Which solvable potential comes closest to the sech well?

In the continuum in three dimensions, H = −∇² + V(r) (ħ = 1, mass ½), with V(r) = −2 sech(r). With n radial nodes, bound the level (n = 0, ℓ = 0) by pointwise comparison with solvable potentials. Errors, in brackets, are relative to the binding energy.

Bounds are rounded outwards (lower ones down, upper ones up). Errors and the gap come from the printed numbers.

Let U be V plus the centrifugal term. If U − W ≥ c everywhere, min–max puts each level above c plus W's level, and U − W ≤ c puts it below. Each c is proved in interval arithmetic, for rounded parameters. Only some of the forms tried are listed. On each side the last is the best, leaving aside any that barely improves on a simpler one. Errors are measured from the middle of the node count's interval.

For n = 0, ℓ = 0, U = −2 sech(r), and a validated node count gives −0.2300 < E < −0.2299.
- The Pöschl–Teller form, W = α²s(s − 1)/sinh²(αr) − α²b(b + 1) sech²(αr), has the level −α²(b − s − 2n)² if b > s + 2n. With α = 0.65, s = 0.98 and b = 1.64: W = −0.008281/sinh²(0.65r) − 1.829256 sech²(0.65r) and U − W ≥ −0.062, tightest at r ≈ 2.4. Adding −(0.65·0.66)² ≈ −0.18404 gives E ≥ −0.247 (7.4%).
- The Kratzer form, W = s(s − 1)/r² − b/r, has the level −b²/(2n + 2s)². With s = 1.48 and b = 2.53: W = 0.7104/r² − 2.53/r and U − W ≤ 0.5726, tightest at r ≈ 0.68 and 2.6. Adding −(2.53/2.96)² ≈ −0.73056 gives E ≤ −0.157 (32%).
- Pöschl–Teller, with α = 0.62, s = 1 and b = 1.74: W = −1.83266544 sech²(0.62r) and U − W ≤ 0.0044, tightest at r ≈ 1.5. Adding −(0.62·0.74)² ≈ −0.2105 gives E ≤ −0.206 (10%).
The gap is 18%. This is how far the two best curves lie from U:
r | 0.5 | 1.1 | 2 | 3.5 | 5.6
probability inside r | 2% | 15% | 49% | 85% | 98%
Pöschl–Teller, below | 0.0129 | 0.0171 | 0.0042 | 0.0174 | 0.0523
Pöschl–Teller, above | 0.1108 | 0.0145 | 0.0133 | 0.0320 | 0.0121